Bound states of a waveguide link with two leads

· · · · · · ↑ · ·
· · · · · A B · ·
· · · · C D · · ·
· · · · E · · · ·
· · F G H I · J →
· K L · · M N O ·
P Q · · · R · · ·

A to R are unit squares. Each arrow continues its row or column to infinity. With hard walls, bound the eigenvalues λₙ of −∇² below the continuum.

Bounds are rounded outwards (lower ones down, upper ones up). Gaps and binding energies come from the printed numbers.

The leads are 1 wide, so the continuum's edge is π² = 9.869604. Cutting off the leads and separating these pieces, with Neumann conditions on all sides that aren't entirely wall, can only lower any level that lies below the edge:

piece | size | hard on | levels/π²
AB, CD | 2×1 | left, right | (1/2)² + 0 = 1/4; too high: 1 + 0 = 1
E | 1×1 | left, right | too high: 1 + 0 = 1
FL, JO, KQ | 1×2 | bottom, top | 0 + (1/2)² = 1/4; too high: 0 + 1 = 1
G, N | 1×1 | bottom, top | too high: 0 + 1 = 1
H | 1×1 | bottom | 0 + (1/2)² = 1/4; too high: 1 + (1/2)² = 5/4
I | 1×1 | right, top | (1/2)² + (1/2)² = 1/2; too high: (1/2)² + (3/2)² = 5/2
M | 1×1 | left | (1/2)² + 0 = 1/4; too high: (1/2)² + 1 = 5/4
P | 1×1 | left, bottom, top | too high: (1/2)² + 1 = 5/4
R | 1×1 | left, right, bottom | too high: 1 + (1/2)² = 5/4

With eight values below 1, at most eight levels lie there. Hard walls around FGHI give 17/16, too high to show binding.

Cut each lead off. A hard wall at the cut raises the levels. A Robin wall with the coefficient κ = √(t − ε), where t is that lead's threshold, can only lower any level that lies below the energy ε. With ε at the edge, finite elements (Lehmann–Goerisch from below, Ritz from above) bracket the count:

lead kept, in widths | Robin levels ≥ | hard levels ≤ | count | time
0 | 7.245, 7.470, 7.709, 7.967, 8.379, 9.075, 9.522, 11.42 | 7.271, 7.952, 8.122, 8.448, 9.488, 9.716, 10.44 | 6 to 7 | 0.7 s
1/2 | 7.264, 7.863, 7.952, 8.208, 8.567, 9.248, 9.529, 11.17 | 7.268, 7.944, 8.005, 8.338, 8.981, 9.494, 9.797, 11.56 | 7 | 0.8 s
3/2 | 7.265, 7.917, 7.963, 8.275, 8.700, 9.345, 9.538, 10.54 | 7.267, 7.924, 7.968, 8.287, 8.747, 9.421, 9.573, 11.35 | 7 | 0.9 s

Putting ε at each level gives the lower bounds below, and trial tails that decay at the rate κ give the upper ones. Binding is the edge minus the upper bound.

n | κ | lower | upper | binding/edge | gap/binding
1 | 1.613 | 7.26611 | 7.26622 | 26.4% | 0.0042%
2 | 1.395 | 7.92105 | 7.92119 | 19.7% | 0.0072%
3 | 1.379 | 7.96583 | 7.96598 | 19.3% | 0.0079%
4 | 1.26 | 8.28127 | 8.28141 | 16.1% | 0.0088%
5 | 1.07 | 8.72244 | 8.72262 | 11.6% | 0.016%
6 | 0.6991 | 9.38045 | 9.38069 | 4.95% | 0.049%
7 | 0.5661 | 9.54861 | 9.54890 | 3.25% | 0.090%

So exactly seven levels lie below the edge. The maps give the trial probabilities in percent (uncertified), with the sign of ψ, or ± where both signs matter.

n = 1, with under 1% in the leads:
 ·  ·  ·  ·  · <1 <1  ·
 ·  ·  ·  ·  1  1  ·  ·
 ·  ·  ·  ·  7  ·  ·  ·
 ·  ·  1  4 29 22  · <1
 · <1 <1  ·  · 26  6  1
<1 <1  ·  ·  ·  2  ·  ·

n = 2, with 2% in the leads:
  ·   ·   ·   ·   · +17  +9   ·
  ·   ·   ·   · +11 +17   ·   ·
  ·   ·   ·   ·  +4   ·   ·   ·
  ·   ·  +4  +2  +2  −1   ·  −1
  ·  +6  +7   ·   ·  −9  −3  −1
 <1  +3   ·   ·   ·  −1   ·   ·

n = 3, with 1% in the leads:
  ·   ·   ·   ·   ·  −9  −5   ·
  ·   ·   ·   ·  −5  −9   ·   ·
  ·   ·   ·   ·  −1   ·   ·   ·
  ·   · +12  +3  <1  <1   ·  <1
  · +21 +21   ·   ·  <1  <1  <1
 +2 +11   ·   ·   ·  <1   ·   ·

n = 4, with 3% in the leads:
  ·   ·   ·   ·   ·  −5  −4   ·
  ·   ·   ·   ·  <1  −2   ·   ·
  ·   ·   ·   ·  +6   ·   ·   ·
  ·   ·  <1  +3 +21  ±2   ·  −9
  ·  −4  −2   ·   · −13 −10 −11
 <1  −3   ·   ·   ·  −2   ·   ·

n = 5, with 12% in the leads:
  ·   ·   ·   ·   ·  −1  −1   ·
  ·   ·   ·   ·  <1  <1   ·   ·
  ·   ·   ·   ·  +2   ·   ·   ·
  ·   ·  <1  +2  +5  −2   · +31
  ·  −1  <1   ·   · −13  ±3 +24
 <1  −1   ·   ·   ·  −2   ·   ·

n = 6, with 16% in the leads:
  ·   ·   ·   ·   ·  −5 −20   ·
  ·   ·   ·   · +20  +8   ·   ·
  ·   ·   ·   ·  +5   ·   ·   ·
  ·   ·  −7  −4  −1  <1   ·  <1
  ·  +3  −2   ·   ·  <1  <1  <1
 +2  +7   ·   ·   ·  <1   ·   ·

n = 7, with 6% in the leads:
  ·   ·   ·   ·   ·  ±1  +5   ·
  ·   ·   ·   ·  −5  −3   ·   ·
  ·   ·   ·   ·  ±1   ·   ·   ·
  ·   · −22  −6  +4  +1   ·  <1
  ·  +7  −8   ·   ·  −2  −1  <1
 +6 +22   ·   ·   ·  <1   ·   ·